Two-dimensional H in a harmonic wire, odd in x and z: a lower bound from the local energy, built term by term

An electron moves in the xz plane at distance r from a charge 1 fixed at the origin, and at distance ρ from the z axis. A harmonic trap centred on the origin has frequency 0 along z and 0.15 across. E is the lowest level that is odd in x and z. In atomic units
  H = −∇²/2 + V, with V = 9ρ²/800 − 1/r.
A large variational calculation gives E ≈ 0.056945 (computed), and the continuum for this symmetry starts at 0.225. The task is to prove a lower bound without a basis set.

The configurations are 0 ≤ ρ ≤ r. The lowest state is unique and has no nodes beyond those that its symmetry forces, so it is χ times a function of r and ρ², where χ = xz. As ∇²χ = 0, ∇²(χf) = χΔf, where Δf = ∇²f + 2∇χ·∇f/χ. Then, off the axis,
  |∇r|² = 1, |∇ρ|² = 1, ∇r·∇ρ = ρ/r, Δr = 5/r, Δρ = 2/ρ.

The local energy of φ = χ exp(−S) is
  W = Hφ/φ = V + ΔS/2 − |∇S|²/2.
For any state ψ of this form, integration by parts gives ⟨ψ|H − W|ψ⟩ = ∫|∇ψ − ψ∇φ/φ|²/2 ≥ 0, so E ≥ inf W (Barta's inequality). Here S must be finite inside the region. It may have cusps, but no kink across a line, which would add a delta function to W. W is concave in the coefficients of S, so optimizing them is a convex problem with one constraint for each configuration, and only a few constraints are active. Adding a multiple of f to S changes W at the rate Δf/2 − ∇S·∇f. It can raise the best bound by at most its coefficient times the sum of these rates, weighted by the active constraints' Lagrange multipliers. Limits are for ε → 0⁺. Where W diverges, the constraint is that its leading coefficient is not negative, and the rates are those of that coefficient. The rates use the printed coefficients. Multipliers and optimized values are only computed. The multipliers add up to 1, apart from those where W diverges, and negligible ones are left out. “Proved” means that W ≥ the bound, with its denominators cleared, was verified rigorously for all configurations by Bernstein subdivision. Proved bounds are rounded down, and the gaps and their percentages come from the bounds and E as printed.

Start with S = αr, for which
  W = (5α − 2)/(2r) − α²/2 + 9ρ²/800.
With α = 0.4, E ≥ −0.08 is proved, which leaves a gap of 0.14 to the computed E.
At the optimum, the active constraints are:
  (1) r = 5, ρ = 0 (along the axis): W = −α²/2 + α/2 − 1/5, multiplier 0.8
  (2) r = 1/ε, ρ = 0 (far away, along the axis): W → −α²/2, multiplier 0.2
Constraint (1) lies on ρ = 0, where
  W = (5α − 2)/(2r) − α²/2.

Each new term comes from a scan of simple ones, with constants sized from the variational wave function. Every candidate in turn is added, with all the coefficients roughly optimized, and one is picked by how much of the gap it closes, with a penalty for a long Δf. The other candidates shown are sampled afterwards, favouring those that gain, but leaving out any that beat it or nearly tie. Pairs of the candidates shown are tried too, though some may be skipped. A pair is kept only if it looks clearly better than those tried that include the term picked and have no tiny coefficient. The search also tries dropping a term that it added earlier, or changing any constant in it. These tries are reported only when they are adopted.

Round 1. About 45 candidates are tried for a term βf, including these:
  f = ρ², Δf = 6.
  f = ρ⁴/(10 + r)⁴, Δf = 20ρ²/(10 + r)⁴ − 52ρ⁴/(r(10 + r)⁵) + 20ρ⁴/(10 + r)⁶.
  f = r²/(30 + r²), Δf = 120(90 + r²)/(30 + r²)³.
  f = r²/(10 + r²), Δf = 40(30 + r²)/(10 + r²)³.
  f = ln(20 + ρ²), Δf = 6/(20 + ρ²) − 4ρ²/(20 + ρ²)².
  f = rρ²/(2 + r), Δf = 6r/(2 + r) + 9ρ²/(r(2 + r)) − 11ρ²/(2 + r)² + 2rρ²/(2 + r)³.
With all the coefficients optimized again:
  f | rates at (1), (2) | weighted sum | best β | bound
  ρ² | 3, 3 | 3 | 0.040 | 0.023
  ρ⁴/(10 + r)⁴ | 0, 0 | 0 | no gain (meaning under about 1% of what is left to gain)
  r²/(30 + r²) | 0.0018, 0 | 0.0014 | no gain
  r²/(10 + r²) | −0.0070, 0 | −0.0056 | no gain
  ln(20 + ρ²) | 0.15, 0.15 | 0.15 | 0.90 | 0.019
  rρ²/(2 + r) | 2.1, 3 | 2.3 | 0.057 | 0.046
Keep rρ²/(2 + r), so that S = αr + βrρ²/(2 + r).
With β = 0.057 and α = 0.464, E ≥ 0.0462 is proved, which leaves a gap of 0.011.
At the optimum, the active constraints are:
  (1) r = 3.9, ρ = 0 (along the axis): W = −α²/2 + 25α/39 + 117β/59 − 10/39, multiplier 0.63
  (2) r = 4.5, ρ = 4.5 (perpendicular to the axis): multiplier 0.37
Constraint (2) lies on r = ρ, where
  W = (5α − 2)/(2ρ) + 9ρ²/800 + 15βρ/(2(2 + ρ)) − 11βρ²/(2(2 + ρ)²) + βρ³/(2 + ρ)³ − (α + 3βρ²/(2 + ρ) − βρ³/(2 + ρ)²)²/2.

Round 2. About 45 candidates are tried for a term γf, including these:
  f = ρ⁴/(5 + r)⁴, Δf = 20ρ²/(5 + r)⁴ − 52ρ⁴/(r(5 + r)⁵) + 20ρ⁴/(5 + r)⁶.
  f = ρ²/(r(2 + r)), Δf = 6/(r(2 + r)) − 7ρ²/(r³(2 + r)) − 7ρ²/(r²(2 + r)²) + 2ρ²/(r(2 + r)³).
  f = ρ⁴/(10 + r²), Δf = 20ρ²/(10 + r²) − 28ρ⁴/(10 + r²)² + 8r²ρ⁴/(10 + r²)³.
  f = r/(3 + ρ²), Δf = 5/(r(3 + ρ²)) − 6r/(3 + ρ²)² − 4ρ²/(r(3 + ρ²)²) + 8rρ²/(3 + ρ²)³. It makes ε²W → −25γ²/307328 at r = 1/ε + 5, ρ = 5, so γ = 0.
With all the coefficients optimized again:
  f | rates at (1), (2) | weighted sum | best γ | bound
  ρ⁴/(5 + r)⁴ | 0, −0.021 | −0.0078 | −0.67 | 0.0504
  ρ²/(r(2 + r)) | 0.13, −0.12 | 0.038 | 0.024 | 0.0468
  ρ⁴/(10 + r²) | 0, −5.4 | −2.0 | −0.0020 | 0.0502
Keep ρ⁴/(5 + r)⁴, so that S = αr + βrρ²/(2 + r) + γρ⁴/(5 + r)⁴.
With γ = −0.6, β = 0.06 and α = 0.457, E ≥ 0.0503 is proved, which leaves a gap of 0.0066.
At the optimum, the active constraints are:
  (1) r = 3.95, ρ = 2.58 (at 41° to the axis): multiplier 0.86
  (2) r = 4.7, ρ = 4.7 (perpendicular to the axis): multiplier 0.1
  (3) r = 3, ρ = 0 (along the axis): W = −α²/2 + 5α/6 + 9β/5 − 1/3, multiplier 0.04

Round 3. About 45 candidates are tried for a term δf, including these:
  f = r²/(100 + r²), Δf = 12/(100 + r²) − 20r²/(100 + r²)² + 8r⁴/(100 + r²)³.
  f = rρ²/(10 + r), Δf = 6r/(10 + r) + 9ρ²/(r(10 + r)) − 11ρ²/(10 + r)² + 2rρ²/(10 + r)³.
  f = ln(5 + r), Δf = 5/(r(5 + r)) − 1/(5 + r)².
  f = r²/(10 + r²).
With all the coefficients optimized again:
  f | rates at (1), (2), (3) | weighted sum | best δ | bound
  r²/(100 + r²) | 0.0047, −0.021, 0.025 | 0.0029 | 0.70 | 0.0519
  rρ²/(10 + r) | 0.255, −1.75, 0.692 | 0.072 | 0.011 | 0.0509
  ln(5 + r) | −0.0038, −0.043, 0.039 | −0.0060 | −0.41 | 0.0524
  r²/(10 + r²) | −0.019, −0.050, 0.038 | −0.020 | −0.16 | 0.0525
Keep r²/(10 + r²), so that S = αr + βrρ²/(2 + r) + γρ⁴/(5 + r)⁴ + δr²/(10 + r²).
With δ = −0.16, γ = −0.7, β = 0.0593 and α = 0.484, E ≥ 0.0523 is proved, which leaves a gap of 0.0046.
At the optimum, the active constraints are:
  (1) r = 4.73, ρ = 3.26 (at 44° to the axis): multiplier 0.723
  (2) r = 2.2, ρ = 0 (along the axis): multiplier 0.19
  (3) r = 8, ρ = 0 (along the axis): multiplier 0.08
  (4) r = 5, ρ = 5 (perpendicular to the axis): multiplier 0.007

Round 4. About 40 candidates are tried for a term ηf, including these:
  f = r²/(30 + r²).
  f = ρ⁴/r², Δf = 20ρ²/r² − 20ρ⁴/r⁴.
  f = ρ⁴/(100 + r²), Δf = 20ρ²/(100 + r²) − 28ρ⁴/(100 + r²)² + 8r²ρ⁴/(100 + r²)³.
  f = ρ²/(r(2 + r)).
  f = ρ²/(5 + r)², Δf = 6/(5 + r)² − 18ρ²/(r(5 + r)³) + 6ρ²/(5 + r)⁴.
  f = ρ²/(2 + r)², Δf = 6/(2 + r)² − 18ρ²/(r(2 + r)³) + 6ρ²/(2 + r)⁴.
With all the coefficients optimized again:
  f | rates at (1), (2), (3), (4) | weighted sum | best η | bound
  r²/(30 + r²) | −0.0235, 0.0854, −0.0149, −0.0515 | −0.0023 | −0.33 | 0.0529
  ρ⁴/r² | 0.19, 0, 0, −9.4 | 0.072 | 0.0065 | 0.0530
  ρ⁴/(100 + r²) | 0.13, 0, 0, −1.9 | 0.081 | 0.0026 | 0.0526
  ρ²/(r(2 + r)) | −0.030, 0.32, 0.038, −0.11 | 0.041 | 0.034 | 0.0536
  ρ²/(5 + r)² | −0.013, 0.058, 0.018, −0.054 | 0.0027 | 0.074 | 0.0526
  ρ²/(2 + r)² | −0.024, 0.17, 0.03, −0.093 | 0.017 | 0.069 | 0.0531
Keep ρ²/(r(2 + r)), so that S = αr + βrρ²/(2 + r) + γρ⁴/(5 + r)⁴ + δr²/(10 + r²) + ηρ²/(r(2 + r)).
With η = 0.034, δ = −0.22, γ = −0.7, β = 0.059 and α = 0.483, E ≥ 0.0534 is proved, which leaves a gap of 0.0035.
At the optimum, the active constraints are:
  (1) r = 4.5, ρ = 3.3 (at 47° to the axis): multiplier 0.73
  (2) r = 2.04, ρ = 1.04 (at 31° to the axis): multiplier 0.16
  (3) r = 11, ρ = 0 (along the axis): multiplier 0.11

Round 5. About 35 candidates are tried for a term ζf, including these:
  f = rρ²/(100 + r²), Δf = 6r/(100 + r²) + 9ρ²/(r(100 + r²)) − 24rρ²/(100 + r²)² + 8r³ρ²/(100 + r²)³.
  f = rρ²/(30 + r²), Δf = 6r/(30 + r²) + 9ρ²/(r(30 + r²)) − 24rρ²/(30 + r²)² + 8r³ρ²/(30 + r²)³.
  f = r², Δf = 12. It makes ε²W → −2ζ² at r = 1/ε, ρ = 0, so ζ = 0.
  f = ρ²/r, Δf = 6/r − 7ρ²/r³.
  f = ρ⁴/r³, Δf = 20ρ²/r³ − 27ρ⁴/r⁵.
  f = r²/(100 + r²).
  f = r²/(30 + r²).
With all the coefficients optimized again:
  f | rates at (1), (2), (3) | weighted sum | best ζ | bound
  rρ²/(100 + r²) | −0.031, 0.063, 0.15 | 0.0040 | 0.040 | 0.0537
  rρ²/(30 + r²) | −0.115, 0.179, 0.219 | −0.031 | −0.067 | 0.0550
  ρ²/r | −0.30, 0.85, 0.27 | −0.053 | −0.025 | 0.0545
  ρ⁴/r³ | −0.064, 0.77, 0 | 0.076 | 0.0015 | 0.0537
  r²/(100 + r²) | −0.00583, 0.0358, −0.0138 | −0.000046 | no gain
  r²/(30 + r²) | −0.0212, 0.0916, −0.0102 | −0.0019 | −0.097 | 0.0537
Keep rρ²/(30 + r²), so that S = αr + βrρ²/(2 + r) + γρ⁴/(5 + r)⁴ + δr²/(10 + r²) + ηρ²/(r(2 + r)) + ζrρ²/(30 + r²).
With ζ = −0.07, η = 0.037, δ = −0.23, γ = −0.7, β = 0.0672 and α = 0.4884, E ≥ 0.05494 is proved, which leaves a gap of 0.0020.

In all, S = 0.4884r + 0.0672rρ²/(2 + r) − 0.7ρ⁴/(5 + r)⁴ − 0.23r²/(10 + r²) + 0.037ρ²/(r(2 + r)) − 0.07rρ²/(30 + r²)
gives E ≥ 0.05494. The gap is 1.5% of the first one, and 1.2% of the binding energy. Optimized, all the terms give 0.0550, and leaving out one that was added earlier would give:
  without rρ²/(2 + r): −0.080
  without ρ⁴/(5 + r)⁴: 0.0517
  without r²/(10 + r²): 0.0512
  without ρ²/(r(2 + r)): 0.0533